How much frustration a ferromagnet on a modulated honeycomb lattice survives, J = (−1, J₂, −0.25, −0.5)

Spins 1/2 sit on an infinite honeycomb lattice with a periodic pattern of couplings. Its 2D cell has eight sites (A, B1 to B3, C1 to C3, D), and C2(1,−1) is C2 shifted by (1,−1) cells. Each cell's twelve bonds form four symmetry classes:
class 1, J₁ = −1: A–B1, A–B2, A–B3 (making three-arm stars)
class 2, J₂ > 0: B1–C1, B2–C2(1,−1), B3–C3 (making dimers)
class 3, J₃ = −0.25: C1–D(0,−1), C2–D, C3–D (making three-arm stars)
class 4, J₄ = −0.5: B1–C2, B2–C3(0,−1), B3–C1(1,0) (making dimers)
H = Σ J Sᵢ·Sⱼ counts each bond once, with ħ = 1. Bound J₂*, the largest J₂ at which the fully polarized state is a ground state.

Bounds are rounded outwards (lower ones down, upper ones up). Gaps and percentages come from the printed bounds.

Let p₁, p₂, p₃, p₄ average the singlet projector Π = 1/4 − S·S by class. A cell's energy exceeds the polarized state's by 3p₁ − 3J₂p₂ + 0.75 p₃ + 1.5 p₄. Three spins obey aΠ₁₂ + bΠ₂₃ ≥ Π₁₃/(1/a + 1/b) for a, b > 0, like conductances in series. The path B1–A–B2–C3(0,−1)–D(0,−1)–C1 spans a class-2 bond. Sharing each ferromagnetic coupling among that path's symmetry copies gives 1/2 to each of its two class-1 bonds, 1/8 to each of its two class-3 bonds and 1/2 to its one class-4 bond. So J₂* ≥ 1/(2 × 2 + 2 × 8 + 2) = 1/22.

To test magnons of long wavelength, tilt the spins by small angles proportional to u = 0, 0, −1, 1, −7, 0, −2, −3 on A, B1, B2, B3, C1, C2, C3, D, growing by 9 and 0 per cell along the axes. A bond's Π is then proportional to (Δu)², and by class Σ(Δu)² is 2 × 1² = 2, 3² + 7² + 10² = 158, 1² + 3² + 4² = 26 and 2 × 1² = 2. So J₂* ≤ (2 + 0.25 × 26 + 0.5 × 2)/158 = 19/316 < 0.061.

This optimized state lies below the polarized one for J₂ over its entry, by interval arithmetic.
state | J₂* ≤
one magnon, with Bloch phases (1°, 3°) per cell | 0.059
A search for compact bound states of two, three or four magnons found none that beats one magnon.

Spread the coefficients of 3p₁ − 3J₂p₂ + 0.75 p₃ + 1.5 p₄ over a cluster to make an operator W, perhaps with added terms whose weights cancel over equivalent places. If W ≥ 0, then summing its symmetry copies shows that no state lies below the polarized one, so J₂* ≥ J₂. Here are five of 34 clusters tried with tuned weights, each the best trade-off of bound and simplicity in its size range, except IV, picked as a weaker contrast:
I, a hexagon: A, B1, C2, D, C3, B3
II, a class-2 bond with its four neighbours and three further sites: B1, C1, C2, D(0,−1), A, B3(−1,0), B2, C3(0,−1), A(−1,0)
III, D with its three neighbours and nine further sites: D, C2, C3, C1(0,1), B1, B2(0,1), B3(−1,1), B3, B1(0,1), B2(−1,1), A, A(0,1), A(−1,1)
IV, A with its three neighbours and nine further sites: A, B1, B2, B3, C1, C3, C2(1,−1), C2, C1(1,0), C3(0,−1), D, D(0,−1), D(1,−1)
V, a class-3 bond with its four neighbours and eight further sites: C1, D(0,−1), B1, B3(−1,0), C2(0,−1), C3(0,−1), A(−1,0), B2(−1,0), A, B2, C2, B1(0,−1), B3(0,−1), A(0,−1)
The table has the best J₂ at which a search by Newton's method certified each, to 0.001, with the number of free weights in brackets.
cluster | sites | equal weights | tuned weights | added pair terms | added four-site terms | gap relative to 0.059 | seconds
I | 6 | 0.045 | 0.045 (2) | none free | none free | 24% | 0.1
II | 9 | 0.035 | 0.045 (5) | 0.045 (9) | 0.045 (12) | 24% | 0.6
III | 13 | 0.055 | 0.055 (1) | none free | not run | 6.8% | 3
IV | 13 | 0.047 | 0.047 (1) | none free | not run | 20% | 3
V | 14 | 0.053 | 0.055 (12) | 0.055 (55) | not run | 6.8% | 8

At J₂ = 0.055, number the sites of III from 1 to 13 and share out these weights evenly:
Π, class 1, total 3: 1.5 over 5–11, 6–12, 7–13; 1.5 over 8–11, 9–12, 10–13
Π, class 2, total −0.165: −0.165 over 2–10, 3–8, 4–9
Π, class 3, total 0.75: 0.75 over 1–2, 1–3, 1–4
Π, class 4, total 1.5: 1.5 over 2–5, 3–6, 4–7
Interval Cholesky factorization proves W ≥ 0.00022 outside the polarized multiplet, where it vanishes, so J₂* ≥ 0.055.

So 0.055 ≤ J₂* ≤ 0.059. Cluster III closes 70% of the distance from 1/22 to 0.059.